Bounds on the magnetization of the depleted Kondo model on the two-leg ladder at n = 7/4

Spin-½ electrons move on an infinite one-dimensional lattice with sites A, B, C and D in each cell. Each site i of kind A or D also has a localized spin ½, labelled i′. Each cell's bonds, with the far end's cell offset in brackets, are of two types:
  α (legs): A–C, B–D, C–A(1), D–B(1), with t = 1
  β (rungs): A–B, C–D, with t = 0.7
Each site has three bonds.

  H = −Σ_bonds t T_ij + Σ_sites J_K S_i·S_i′,

with T_ij = Σ_σ (c†_iσ c_jσ + h.c.), n_i = n_i↑ + n_i↓ and S_i the spin at i. Here J_K = −2 on A and D; J_K = 0 on B and C. There are n = 7/4 electrons per site, or 7 per cell. Let m be twice the total Sᶻ per site, and e(m) the lowest energy per site at that m. How large can m be in a ground state, with and without a field term −b m?

Bounds are rounded outwards (lower ones down, upper ones up), and the lines' intercepts down. Percentages come from the printed numbers.

Lower bounds come from Anderson's argument. In a symmetry-averaged state equivalent terms have equal means, so one cell of H − μ Σ n_i − 2bSᶻ has the same mean as any cluster operator h with the same total coefficient for each type of term. That mean is at least the lowest level of h over all particle numbers. The equivalent sites are A ~ D and B ~ C. The coefficients are optimized on the sites A0 B0 C0, and then on A0 B0 C0 D0 A1, there with T_ij and S_i·S_j allowed on further pairs, in 2 s a point. Sites are named by position, so B1 is site B of cell 1. Upper bounds are from matrix-product states of bond dimension up to 56. The gap between the two is given relative to the energy 0.529 that the lowest trial state gains over uncorrelated sites, filled at random so as to minimize just the on-site terms. These have energy −0.125.

At m = 7/12, with sites numbered from 1 as listed, the coefficients on three sites, at μ = 2.96 and b = 0, round to
  h = −4 T_13 − 1.4 T_12 − 4 S_1·S_1′ − 5.92 n_1 − 1.53 n_2 − 4.39 n_3.
With 0, 1, 2, … electrons the lowest levels are about 0.00, −10.00, −18.89, −21.10, −23.17, −23.682, −23.680. The proved minimum gives e ≥ [−23.6822 + 2.96 × 7]/4 ≥ −0.741.

The table's other lower bounds, including all those on 5 sites, come from separate certificates that are not shown. Unless stated otherwise, what follows uses the better lower bound in each row. Full polarization is m = 3/4. Each certificate holds at every m, as a line of slope b below e(m).
m | lower bound, 3 sites | lower bound, 5 sites | upper bound | gap | the better bound's line
0 | −0.741 | −0.723 | −0.654 | 13% | −0.723
1/12 | −0.741 | −0.723 | −0.652 | 13% | −0.723
1/4 | −0.741 | −0.723 | −0.652 | 13% | −0.723
5/12 | −0.741 | −0.723 | −0.650 | 14% | −0.723
1/2 | −0.741 | −0.723 | −0.650 | 14% | −0.723
7/12 | −0.741 | −0.722 | −0.644 | 15% | −0.737 + 0.025m
3/4 | −0.741 | −0.665 | −0.572 | 18% | –
At full polarization any large enough b will do, so no line is listed.

Without a field, no line may lie above a trial energy at the ground state's m. Here the state with m = 0 reaches −0.654, and the table's lines give no useful limit on m. By convexity and spin reversal e(0) is the minimum, so full polarization costs at most −0.572 + 0.723 = 0.151 per site. These bounds do not show that it costs anything.

Convexity also brackets the field that holds a given m between chords (lower limits under 0.01 are left out):
  m = 1/12: b ≤ (−0.644 + 0.723)/0.5 ≤ 0.16
  m = 1/4: b ≤ (−0.644 + 0.723)/(1/3) ≤ 0.24
  m = 5/12: b ≤ (−0.572 + 0.723)/(1/3) ≤ 0.46
  m = 1/2: b ≤ (−0.572 + 0.723)/0.25 ≤ 0.61
  m = 7/12: b ≤ (−0.572 + 0.722)/(1/6) ≤ 0.90